Boundary terms in a cluster bound for the Hubbard model on the triangular tube at n = 1

Spin-½ electrons move on an infinite one-dimensional lattice with sites A, B and C in each cell. Each cell's bonds, with the far end's cell offset in brackets, are of two types:
  α (legs): A–A(1), B–B(1), C–C(1), with t = 1
  β (rungs): A–B, A–C, B–C, with t = 2
Each site has four bonds.

  H = −Σ_bonds t T_ij + Σ_sites U d_i,

with T_ij = Σ_σ (c†_iσ c_jσ + h.c.), n_i = n_i↑ + n_i↓ and d_i = n_i↑ n_i↓. Here U = 6. There is n = 1 electron per site, and e is the ground-state energy per site.

Take the cluster A0 B0 C0 A1 B1, with sites numbered 1 to 5 in that order. Sites are named by position, so B1 is site B of cell 1. Which equalities between the means of equivalent operators raise its lower bound on e most, once the weights of H's own terms are optimized?

Bounds are rounded outwards (lower ones down, upper ones up). Gaps and percentages come from the printed numbers.

Averaging a ground state over the lattice's symmetries keeps its energy and gives equivalent terms equal means. All sites are equivalent. So if a cluster operator h has the same total coefficient, for each type of term, as one cell of H − μ Σ n_i, then 3e − 3μ = ⟨h⟩, which is at least the lowest level λ of h over all sectors of particle number and Sᶻ. Each bound has its own best μ, and a cluster's means refer to a mixture of the lowest states of h with the right density. The cluster has the bonds α 14 25, β 12 13 23 45. Equal weights give
  h = −1.5(T_12 + T_13 + T_14 + T_23 + T_25 + T_45) + 3.6(d_1 + d_2 + d_3 + d_4 + d_5) − μ[0.6(n_1 + n_2 + n_3 + n_4 + n_5)],
and e ≥ −1.9499 at μ ≈ 2.48. The largest sector has 100 states. Some of the means that should agree are (uncertified)
  d_1 0.133, d_3 0.135, d_4 0.201;
  T_12 0.589, T_13 1.138, T_45 1.311;
  n_1 0.947, n_3 0.948, n_4 1.079.
The optimized weights, at μ = 2.98, round to
  h = −3(T_14 + T_25)/2 − 2.32 T_12 − 3.06(T_13 + T_23)/2 − 0.62 T_45 + 12.61(d_1 + d_2)/2 + 2.34 d_3 + 3.05(d_4 + d_5)/2 − 7.42(n_1 + n_2)/2 − 1.21 n_3 − 0.31(n_4 + n_5)/2.
With 0, 1, 2, … electrons the lowest levels are about 0.00, −7.17, −12.78, −13.58, −14.31, −14.363, −14.07, −12.17, −9.63, −5.43, 0.12. The proved minimum gives e ≥ [−14.3627 + 2.98 × 3]/3 ≥ −1.8076. A separate certificate, not shown, has less rounded coefficients, and its own minimum over all particle numbers gives −1.8075.

Upper bounds come from trial states. Uncorrelated sites, filled at random so as to minimize just the on-site terms, have energy 0. A Hartree–Fock state in a quadrupled cell (local spins up to 0.25, hardly any net spin) gives e ≤ −1.1410. Matrix-product states of bond dimension 16, 40 and 100 give e ≤ −1.3121, −1.3511 and −1.3664. A gap is the distance from a lower bound to −1.3664, relative to the energy 1.3664 gained over the uncorrelated sites.

If operators F and G are equivalent in the lattice, a multiple of F − G may be added to h, and the best one forces ⟨F⟩ = ⟨G⟩. Below, operators are averaged over the permutations generated by (1 2)(4 5). We write S_i for the spin at i, P_ij = c†_i↑ c†_i↓ c_j↓ c_j↑ + h.c., X_ij = Σ_σ (c†_iσ c_jσ + h.c.) n_i,−σ, Y_ij = Σ_σ (c†_iσ c_jσ + h.c.)(n_i,−σ − n_j,−σ)², S_ij = ½ c†_i σ c_j + h.c. (σ being the Pauli matrices) and R_kij = c†_k↑ c†_k↓ (c_i↓ c_j↑ + c_j↓ c_i↑) + h.c. For the five types of operator whose means disagree most, among simple ones on up to three orbitals, imposing just the most violated relation gives
  n_3 T_15 − n_1 T_35, with mean 0.949: e ≥ −1.6895;
  T_15 − T_34, with mean 0.808: e ≥ −1.6904;
  n_1 T_24 − n_1 T_34, with mean 0.806: e ≥ −1.6938;
  Y_15 − Y_34, with mean 0.530: e ≥ −1.6803;
  X_42 − X_43, with mean 0.517: e ≥ −1.6319.
Each step below makes such trials and keeps the best, reoptimizing all coefficients. An arrow is a translation, and ~ another symmetry.
step | F | G | their sites | ⟨F⟩, ⟨G⟩ before | both after | lower bound | its rise as a share of the starting gap
1 | X_42 | X_43 | A1 B0 ~ A1 C0 | 0.098, −0.419 | −0.070 | −1.6319 | 40%
2 | X_15 | X_34 | A0 B1 ~ C0 A1 | 0.026, −0.219 | 0.035 | −1.6273 | 1.0%
3 | S_4·S_15 | S_1·S_34 | A1 A0 B1 ~ A0 C0 A1 | 0.038, −0.213 | −0.186 | −1.6071 | 4.6%
4 | X_13 | X_45 | A0 C0 ~ A1 B1 | 0.456, 0.410 | 0.445 | −1.6029 | 1.0%
5 | n_3 S_1·S_5 | n_1 S_3·S_5 | C0 A0 B1 ~ A0 C0 B1 | 0.053, 0.006 | 0.045 | −1.5988 | 0.9%
6 | X_34 | X_43 | C0 A1 ~ A1 C0 | 0.012, −0.016 | −0.007 | −1.5960 | 0.6%
7 | P_34 | P_15 | C0 A1 ~ A0 B1 | 0.002, −0.023 | −0.016 | −1.5919 | 0.9%
8 | R_312 | R_123 | C0 A0 B0 ~ A0 B0 C0 | 0.158, 0.128 | 0.136 | −1.5901 | 0.4%
9 | R_425 | R_125 | A1 B0 B1 ~ A0 B0 B1 | −0.035, −0.056 | −0.045 | −1.5887 | 0.3%

Optimizing the weights of H's terms imposes 6 relations and gives −1.8075. Whole families add to that:
family | more relations | lower bound | share of that gap closed
+ X_ij | 7 | −1.6125 | 44%
+ S_k·S_ij | 10 | −1.6465 | 36%
+ d_k T_ij | 10 | −1.6557 | 34%
+ n_k S_i·S_j | 10 | −1.6590 | 34%
+ n_k T_ij | 10 | −1.6685 | 32%
+ Y_ij | 3 | −1.6715 | 31%
+ R_kij | 10 | −1.6769 | 30%
+ d_k S_i·S_j | 10 | −1.6799 | 29%
+ S_i·S_j | 3 | −1.6810 | 29%
+ T_ij | 1 | −1.6904 | 27%
+ P_ij | 3 | −1.7651 | 10%
+ n_k n_i n_j | 3 | −1.7875 | 4.5%
+ n_i d_j | 7 | −1.7938 | 3.1%
+ n_i n_j | 3 | −1.7945 | 2.9%
+ d_i d_j | 3 | −1.7958 | 2.7%
+ the families on up to two orbitals together | 30 | −1.5878 | 50%
+ the families on up to three orbitals together | 93 | −1.5730 | 53%
The first eight families' largest mismatches at the optimized weights are X_42 0.098 against X_43 −0.419; S_3·S_15 0.275 against S_1·S_35 0.009; d_3 T_15 0.070 against d_1 T_35 −0.155; n_4 S_1·S_5 0.077 against n_1 S_3·S_4 −0.185; n_3 T_15 0.134 against n_1 T_35 −0.815; Y_15 −0.005 against Y_34 −0.535; R_135 0.002 against R_315 −0.179; d_4 S_2·S_5 0.005 against d_3 S_1·S_4 −0.042.
The last row took 4 s from a warm start, and the nine chosen relations reach 93% of its gain over their starting point.

The gap 0.2066 of the best bound splits among the terms of H by the difference of their uncertified means:
term | coefficient per site | mean in the bound | in the best trial state | part of the gap
d_i | 6 | 0.1534 | 0.1566 | 0.019
T_ij on α bonds | −1 | 0.7514 | 0.5056 | 0.246
T_ij on β bonds | −2 | 0.8709 | 0.9001 | −0.058

Result: −1.5730 ≤ e ≤ −1.3664, a gap of 15%. The lower bound comes from adding the families on up to three orbitals together, by a separate certificate that is not shown. The best mean-field energy found, −1.1410, is too high by 0.2254 to 0.4320.